Anticommutation bounds for the Kitaev model in a field on a 13-site fragment of the honeycomb lattice

With Pauli matrices X, Y, Z on 13 sites, H is the sum of
−XᵢXⱼ on i–j = 2–3, 4–5, 6–10, 7–8, 11–13
−YᵢYⱼ on i–j = 2–5, 4–8, 9–10, 11–12
−ZᵢZⱼ on i–j = 1–4, 3–6, 5–9, 10–11
−Zᵢ on every site
Bound its lowest eigenvalue E₀.

Bounds, including those on the stars' eigenvalues, are rounded outwards (lower ones down, upper ones up). Percentages come from the printed bounds.

The 26 terms alone give E₀ ≥ −26×1 = −26. If strings P anticommute in pairs, (Σ cP)² = Σ c². Split H into such groups, and add up their minima:
  −X₂X₃ − Z₃ ≥ −√2
  −X₄X₅ − Y₂Y₅ − Z₅ ≥ −√3
  −X₆X₁₀ − Y₉Y₁₀ − Z₁₀Z₁₁ ≥ −√3
  −X₇X₈ − Y₄Y₈ − Z₈ ≥ −√3
  −X₁₁X₁₃ − Y₁₁Y₁₂ − Z₁₁ ≥ −√3
  the 12 terms left, one by one, ≥ −12
So E₀ ≥ −√2 − 4×√3 − 12×1 ≥ −20.343.

Halving some terms between two groups does better:
  −0.5X₂X₃ − 0.5Y₂Y₅ − Z₂ ≥ −√1.5
  −0.5X₂X₃ − Z₃ ≥ −√1.25
  −0.5X₄X₅ − 0.5Y₂Y₅ − Z₅Z₉ ≥ −√1.5
  −0.5X₄X₅ − 0.5Y₄Y₈ − Z₁Z₄ ≥ −√1.5
  −0.5X₆X₁₀ − 0.5Y₉Y₁₀ − Z₁₀Z₁₁ ≥ −√1.5
  −0.5X₆X₁₀ − 0.5Y₉Y₁₀ − Z₁₀ ≥ −√1.5
  −0.5X₇X₈ − 0.5Y₄Y₈ − Z₈ ≥ −√1.5
  −0.5X₇X₈ − Z₇ ≥ −√1.25
  −0.5X₁₁X₁₃ − 0.5Y₁₁Y₁₂ − Z₁₁ ≥ −√1.5
  −0.5X₁₁X₁₃ − Z₁₃ ≥ −√1.25
  −0.5Y₁₁Y₁₂ − Z₁₂ ≥ −√1.25
  the 6 terms left, one by one, ≥ −6
So E₀ ≥ −7×√1.5 − 4×√1.25 − 6×1 ≥ −19.046.

Or split H into stars, each with the field on a site and half of each of its bonds. Their lowest eigenvalues are at least −1.5 for {1}, −1.225 for {2,8}, −1.582 for {3,6,9}, −1.659 for {4,5,10,11} and −1.119 for {7,12,13}, so E₀ ≥ −18.689.

From above, take a stabilizer state with Z₁ = Z₂ = Z₃ = Z₄ = Z₅ = Z₆ = Z₇ = Z₈ = Z₉ = Z₁₀ = Z₁₁ = Z₁₂ = Z₁₃ = +1. Then Z₁Z₄ = Z₁·Z₄ = +1, Z₃Z₆ = Z₃·Z₆ = +1, Z₅Z₉ = Z₅·Z₉ = +1 and Z₁₀Z₁₁ = Z₁₀·Z₁₁ = +1. The other 9 terms average 0, as each anticommutes with one of these (X₂X₃ with Z₂, X₄X₅ with Z₄, X₆X₁₀ with Z₆, X₇X₈ with Z₇, X₁₁X₁₃ with Z₁₁, Y₂Y₅ with Z₂, Y₄Y₈ with Z₄, Y₉Y₁₀ with Z₉, …). So E₀ ≤ −17×1 = −17.

A Lanczos vector on 8192 states certifies E₀ ≤ −18.38806. Relative to that upper bound, the groups are 3.6% off, the stars 1.6% and the stabilizer state 7.5%. A moment bound minimizes ⟨H⟩ requiring only ⟨O†O⟩ ≥ 0, for O in the span of 1 and:
  the 39 single Paulis (133 moments after symmetry): E₀ ≥ −19.035, 3.5% off
  the 26 terms, knowing only which anticommute (Lovász): E₀ ≥ −18.584, 1.1% off
  the terms, with their true products (304 moments): E₀ ≥ −18.448, 0.33% off
  + all strings on a site or bond (1128 moments, 0.8 s): E₀ ≥ −18.38879, 0.0040% off
  + products of touching terms (1425 moments, 1 s): E₀ ≥ −18.38816, <0.001% off

Uncertified means of each type of term:
term | Lovász | last relaxation | a ground state
XX | 0.338 | 0.303 | 0.303
YY | 0.330 | 0.284 | 0.284
ZZ | 0.915 | 0.899 | 0.899
Z | 0.917 | 0.934 | 0.934